Band bottom of a rectangular array of quantum dots with plane group pg

A particle in the infinite continuum has H = −∇²/(4π²) + V. The cell is spanned by perpendicular vectors of lengths 1 and 1.25. With centres in fractional coordinates, V = −5 in discs of radius 0.23 centred at (0.1, 1/2) and (0.9, 0); V = −10 in discs of radius 0.11 centred at (0.35, 0.15) and (0.65, 0.65); and V = 0 elsewhere. Bound its least energy E₀.

Bounds are rounded outwards (lower ones down, upper ones up), and each term in a sum's upper bound is rounded up. Percentage widths come from the printed numbers.

The discs fill f = 2×π×0.23²/1.25 ≈ 0.2659 and 2×π×0.11²/1.25 ≈ 0.06082 of the cell. So ⟨V⟩ ≈ −1.938, its variance is σ² ≈ 8.975, and −10 ≤ E₀ ≤ −1.93. Wave vectors are listed in the reciprocal basis, so exp(2πi G·r) is periodic for integers G = (h, j), and |G|² = h² + 0.64j². The ground state is periodic, and every wave but the constant has kinetic energy t = |G|² ≥ 0.64. Temple's bound fails, since 0.64 − 10 doesn't exceed ⟨V⟩. Capping all those t at 0.64 lowers H to 0.64 + V minus 0.64 times the projector on the constant. So E is a lower bound if 0.64 + V − E is positive, with harmonic mean at least 0.64. At E = −9.41 that mean is 1/(0.2659/5.05 + 0.06082/0.05 + 0.67328/10.05) ≈ 0.748.

The Fourier coefficients are V(G) = Σ V f F S, where F = 2J₁(x)/x at x = 2π|G| × radius, and S is the mean of exp(−2πi G·r) over the centres. Let w sum |V(G)|² over a set of equivalent G, so that by Parseval the w total σ². Among the first shells, it vanishes for (0, 1) and (0, 3). Off the constant, H ≥ t − 10, so by the Schur complement any E below −9.36 with Σ w/(t − 10 − E) ≤ ⟨V⟩ − E is a lower bound. Try E = −9.37, with F and w calculated from unrounded values:

G | count | t | x | F | S | w | w/(t − 0.63) ≤
(1, 0) | 2 | 1 | 1.45, 0.69 | 0.761, 0.941 | 0.809, −0.588 | 0.46396 | 1.254
(1, 1) | 4 | 1.64 | 1.85, 0.89 | 0.629, 0.905 | 0.588i, −0.655 − 0.476i | 0.7302 | 0.723
(0, 2) | 2 | 2.56 | 2.31, 1.11 | 0.465, 0.855 | 1, −0.309 − 0.951i | 0.9078 | 0.471
(1, 2) | 4 | 3.56 | 2.73, 1.30 | 0.318, 0.802 | 0.809, 0.182 + 0.559i | 1.039 | 0.355
(2, 0) | 2 | 4 | 2.89, 1.38 | 0.262, 0.779 | 0.309, −0.309 | 0.00301 | 0.001
(2, 1) | 4 | 4.64 | 3.11, 1.49 | 0.190, 0.747 | 0.951i, 0.769 + 0.559i | 1.467 | 0.366

The remaining 4.364, or 49% of σ², has t ≥ 6.56 and adds at most 0.736. The total, 3.906, is under ⟨V⟩ − E ≥ 7.432, so E₀ ≥ −9.37, which beats −9.41.

Now keep all waves below t = Λ, and write [g] for a function's matrix in them. Schur's bound subtracts ([V²] − [V]²)/(Λ − 10 − E) from [V]. Capping the kinetic energy at Λ replaces [V] by [1/(Λ + V − E)]⁻¹ − Λ + E, since a positive g is at least [1/g]⁻¹. Either way, E is a lower bound if t plus that matrix has no eigenvalue below E.

waves | Λ | Ritz (upper) | Schur | capped | width/(⟨V⟩ − E₀) | time
1 | 0.640 | −1.93 | −10.42 | −9.41 | 268% | 3 ms
9 | 2.56 | −2.96 | −9.77 | −7.89 | 176% | 4 ms
23 | 6.56 | −3.45 | −8.09 | −6.07 | 94% | 6 ms
71 | 18.6 | −4.56 | −5.25 | −4.98 | 15% | 15 ms
199 | 51.6 | −4.703 | −4.804 | −4.793 | 3.2% | 0.1 s
603 | 153 | −4.733 | −4.751 | −4.750 | 0.61% | 1.9 s

So −4.750 ≤ E₀ ≤ −4.733. The table's percentages take ⟨V⟩ − E₀ as 2.795. From 71 waves on, the width falls about as Λ^−1.5. The Ritz state has kinetic energy 3.1, and 0.63% and 78% of its weight in the two sets of discs, which fill 27% and 6.1%.

Second-order perturbation theory has Σw/t ≈ 0.464 + 0.445 + 0.355 + 0.292 + 0.001 + 0.316, plus at most 0.666. Its energy, in [−4.48, −3.81], is provably too high.

At other strengths:

V scaled by | ⟨V⟩ | capped, one wave | E₀ from 199 waves
−1 | 1.94 | 0.19 | [0.760, 0.769]
0.25 | −0.48 | −1.92 | [−0.629, −0.626]
1 | −1.94 | −9.41 | [−4.793, −4.703]
4 | −7.75 | −39.40 | [−32.44, −31.87]